Ising chain, with J₁, J₂, J₃, J₄, K, L and h

An infinite chain has spins σ = ±1. The energy is the sum over i of w = J₁σᵢ₋₁σᵢ + J₂σᵢ₋₂σᵢ + J₃σᵢ₋₃σᵢ + J₄σᵢ₋₄σᵢ + Kσᵢ₋₄σᵢ₋₂σᵢ + Lσᵢ₋₄σᵢ₋₃σᵢ₋₁σᵢ − hσᵢ. Bound the least energy per site, E₀, over all sequences, for (J₁, J₂, J₃, J₄, K, L, h) = (3, −2, 1, 3, −2, 2, 3), (1, 1, 5, 3, 2, −4, 1) and (−5, 7, 7, −4, 6, −7, 8).

A sequence is a walk v → v′ on 16 states, the last four symbols, and w(x) is the cost of appending x. For any function u, u(v′) − u(v) telescopes, so E₀ ≥ min [w + u(v′) − u(v)] over all steps. Any cycle's mean cost is an upper bound, and the best u reaches the minimum mean cycle.

For (3, −2, 1, 3, −2, 2, 3), no step is cheaper than appending + to −−+−, so E₀ ≥ −3 − 2 − 1 − 3 + 2 − 2 − 3 = −12. Let fₖ(v) = min [w + fₖ₋₁(v′)], with f₀ = 0, be the least cost of k steps from v.

v | w(+) | w(−) | f₁ | f₂ | f₃ | f₄ | f₅ | f₆
++++ | 2 | −2 | −2 | −10 | −20 | −26 | −30 | −34
+++− | −8 | 8 | −8 | −18 | −24 | −28 | −32 | −36
++−+ | 10 | −10 | −10 | −16 | −20 | −24 | −28 | −32
++−− | 0 | 0 | 0 | −4 | −16 | −20 | −24 | −28
+−++ | −4 | 4 | −4 | −8 | −12 | −18 | −28 | −34
+−+− | −6 | 6 | −6 | −10 | −14 | −18 | −22 | −28
+−−+ | 4 | −4 | −4 | −16 | −20 | −24 | −28 | −32
+−−− | 2 | −2 | −2 | −14 | −16 | −24 | −28 | −32
−+++ | −4 | 4 | −4 | −6 | −14 | −24 | −30 | −34
−++− | −6 | 6 | −6 | −16 | −22 | −26 | −30 | −34
−+−+ | −4 | 4 | −4 | −8 | −12 | −16 | −22 | −32
−+−− | −6 | 6 | −6 | −10 | −22 | −26 | −30 | −34
−−++ | −2 | 2 | −2 | −6 | −14 | −20 | −26 | −32
−−+− | −12 | 12 | −12 | −16 | −20 | −24 | −28 | −34
−−−+ | −2 | 2 | −2 | −10 | −14 | −18 | −22 | −28
−−−− | −12 | 12 | −12 | −14 | −22 | −26 | −30 | −34

Cutting the walk into free pieces of k steps gives E₀ ≥ min fₖ/k = −12, −9, −8, −7, −32/5, −6. Karp's algorithm finds the cycle (++++−+−), which gives E₀ ≤ −38/7, leaving gaps of 38%, 20%, 15%, 9.0%, 5.6%, 3.3%. Gaps are relative to the full range of the energy per site, from the minimum to the maximum mean cycle, 122/7. Take u = min [fₖ + (38/7)k] over k = 0 to 6. Then no excess Δ = w + u(v′) − u(v) + 38/7 is negative:

v | u | Δ(+) | Δ(−)
++++ | −30/7 | 52/7 | 0
+++− | −54/7 | 0 | 148/7
++−+ | −36/7 | 134/7 | 0
++−− | 0 | 2/7 | 16/7
+−++ | −10/7 | 0 | 36/7
+−+− | −4/7 | 0 | 44/7
+−−+ | −36/7 | 102/7 | 0
+−−− | −22/7 | 74/7 | 0
−+++ | −20/7 | 0 | 32/7
−++− | −40/7 | 0 | 120/7
−+−+ | 0 | 0 | 62/7
−+−− | −40/7 | 0 | 14
−−++ | 0 | 4/7 | 12/7
−−+− | −46/7 | 0 | 128/7
−−−+ | 0 | 24/7 | 6/7
−−−− | −46/7 | 0 | 122/7

Δ vanishes along +−+− → −+−+ → +−++ → −+++ → ++++ → +++− → ++−+ → +−+−, which repeats (++++−+−), so E₀ = (3J₂ + 3K − J₁ − J₃ − J₄ − 5L − 3h)/7 = −38/7. No other cycle ties. A cheapest fault, …(++++−+−) +++−+− (++++−+−)…, pays 32/7 on −+++ → +++−. Now vary J₄ alone. As E₀ is concave, certificates at the crossings and limits (not shown) prove the whole table.

a ground state | E₀ | range
(+−) | J₄ − 4 | J₄ ≤ −5/2
(+++−+−) | (J₄ − 17)/3 | −5/2 ≤ J₄ ≤ 7/5
(++++−+−) | (−35 − J₄)/7 | 7/5 ≤ J₄ ≤ 35/8
(++++−+−−+−) | (−15 − 3J₄)/5 | 35/8 ≤ J₄ ≤ 5
(++−+−−+−) | −1 − J₄ | J₄ ≥ 5

For (1, 1, 5, 3, 2, −4, 1), no step is cheaper than appending − to +++−, so E₀ ≥ 1 − 1 − 5 − 3 − 2 − 4 + 1 = −13.

v | w(+) | w(−) | f₁ | f₂ | f₃ | f₄ | f₅ | f₆
++++ | 7 | −7 | −7 | −20 | −27 | −38 | −49 | −62
+++− | 13 | −13 | −13 | −20 | −31 | −42 | −55 | −60
++−+ | 1 | −1 | −1 | −6 | −13 | −18 | −25 | −30
++−− | 7 | −7 | −7 | −18 | −29 | −42 | −47 | −60
+−++ | 5 | −5 | −5 | −10 | −13 | −20 | −31 | −42
+−+− | −5 | 5 | −5 | −12 | −17 | −24 | −29 | −36
+−−+ | −1 | 1 | −1 | −14 | −19 | −32 | −39 | −50
+−−− | −11 | 11 | −11 | −22 | −35 | −40 | −53 | −60
−+++ | 5 | −5 | −5 | −18 | −25 | −36 | −47 | −60
−++− | −5 | 5 | −5 | −6 | −13 | −24 | −37 | −42
−+−+ | 7 | −7 | −7 | −12 | −19 | −24 | −31 | −36
−+−− | −3 | 3 | −3 | −8 | −19 | −32 | −37 | −50
−−++ | −13 | 13 | −13 | −18 | −31 | −38 | −49 | −60
−−+− | −7 | 7 | −7 | −14 | −19 | −26 | −31 | −38
−−−+ | −11 | 11 | −11 | −24 | −29 | −42 | −49 | −60
−−−− | −5 | 5 | −5 | −16 | −29 | −34 | −47 | −54

So E₀ ≥ min fₖ/k = −13, −12, −35/3, −21/2, −11, −31/3. Karp's algorithm finds the cycle (+++−−−), which gives E₀ ≤ −10, leaving gaps of 18%, 12%, 9.8%, 2.9%, 5.9%, 2.0%. Gaps are relative to the full range, 17. Take u = min [fₖ + 10k] over k = 0 to 6. Then no excess Δ = w + u(v′) − u(v) + 10 is negative:

v | u | Δ(+) | Δ(−)
++++ | −2 | 17 | 0
+++− | −5 | 28 | 0
++−+ | 0 | 11 | 9
++−− | −2 | 19 | 0
+−++ | 0 | 15 | 5
+−+− | 0 | 5 | 15
+−−+ | 0 | 6 | 11
+−−− | −5 | 0 | 26
−+++ | 0 | 13 | 0
−++− | 0 | 5 | 13
−+−+ | 0 | 17 | 3
−+−− | 0 | 7 | 8
−−++ | −3 | 0 | 26
−−+− | 0 | 3 | 17
−−−+ | −4 | 0 | 25
−−−− | 0 | 1 | 15

Δ vanishes along +−−− → −−−+ → −−++ → −+++ → +++− → ++−− → +−−−, which repeats (+++−−−), so E₀ = (J₁ − J₂ − 3J₃ − J₄ + 3L)/3 = −10. No other cycle ties. A cheapest fault, …(+++−−−) ++++−−− (+++−−−)…, pays 13 on −+++ → ++++. Now vary J₂ alone.

a ground state | E₀ | range
(+−) | J₂ − 7 | J₂ ≤ −2
(+++−−−) | (−29 − J₂)/3 | −2 ≤ J₂ ≤ 79/4
(+++−−) | (−22 − 3J₂)/5 | 79/4 ≤ J₂ ≤ 57/2
(++−−) | 7 − J₂ | J₂ ≥ 57/2

For (−5, 7, 7, −4, 6, −7, 8), no step is cheaper than appending + to +−−−, so E₀ ≥ 5 − 7 − 7 − 4 − 6 − 7 − 8 = −34.

v | w(+) | w(−) | f₁ | f₂ | f₃ | f₄
++++ | −4 | 4 | −4 | −16 | −22 | −52
+++− | 20 | −20 | −20 | −26 | −56 | −78
++−+ | −30 | 30 | −30 | −34 | −40 | −60
++−− | −6 | 6 | −6 | −36 | −58 | −74
+−++ | −4 | 4 | −4 | −10 | −30 | −36
+−+− | −8 | 8 | −8 | −12 | −26 | −50
+−−+ | −30 | 30 | −30 | −52 | −58 | −78
+−−− | −34 | 34 | −34 | −58 | −80 | −86
−+++ | 6 | −6 | −6 | −26 | −32 | −62
−++− | 2 | −2 | −2 | −28 | −38 | −60
−+−+ | 4 | −4 | −4 | −12 | −16 | −30
−+−− | 0 | 0 | 0 | −34 | −58 | −80
−−++ | −22 | 22 | −22 | −28 | −48 | −54
−−+− | 2 | −2 | −2 | −2 | −36 | −60
−−−+ | −24 | 24 | −24 | −46 | −52 | −72
−−−− | 0 | 0 | 0 | −24 | −46 | −52

So E₀ ≥ min fₖ/k = −34, −29, −80/3, −43/2. Karp's algorithm finds the cycle (+++−−), which gives E₀ ≤ −84/5, leaving gaps of 61%, 44%, 35%, 17%. Gaps are relative to the full range, 28. Take u = min [fₖ + (84/5)k] over k = 0 to 4. Then no excess Δ = w + u(v′) − u(v) + 84/5 is negative:

v | u | Δ(+) | Δ(−)
++++ | 0 | 64/5 | 10
+++− | −54/5 | 172/5 | 0
++−+ | −66/5 | 0 | 60
++−− | −38/5 | 0 | 4/5
+−++ | 0 | 64/5 | 104/5
+−+− | 0 | 44/5 | 12
+−−+ | −92/5 | 0 | 326/5
+−−− | −148/5 | 0 | 402/5
−+++ | 0 | 114/5 | 0
−++− | 0 | 28/5 | 36/5
−+−+ | 0 | 104/5 | 64/5
−+−− | −64/5 | 56/5 | 0
−−++ | −26/5 | 0 | 44
−−+− | 0 | 94/5 | 2
−−−+ | −62/5 | 0 | 266/5
−−−− | 0 | 22/5 | 84/5

Δ vanishes along ++−− → +−−+ → −−++ → −+++ → +++− → ++−−, which repeats (+++−−), so E₀ = (J₁ − 3J₂ − 3J₃ + J₄ − 3K + L − h)/5 = −84/5. No other cycle ties. A cheapest fault, …(+++−−) −+++−− (+++−−)…, pays 4/5 on ++−− → +−−−. Now vary h ≥ 0 alone.

a ground state | E₀ | range
(+++−−−) | −50/3 | 0 ≤ h ≤ 22/3
(+++−−) | (−76 − h)/5 | 22/3 ≤ h ≤ 24
(+) | 4 − h | h ≥ 24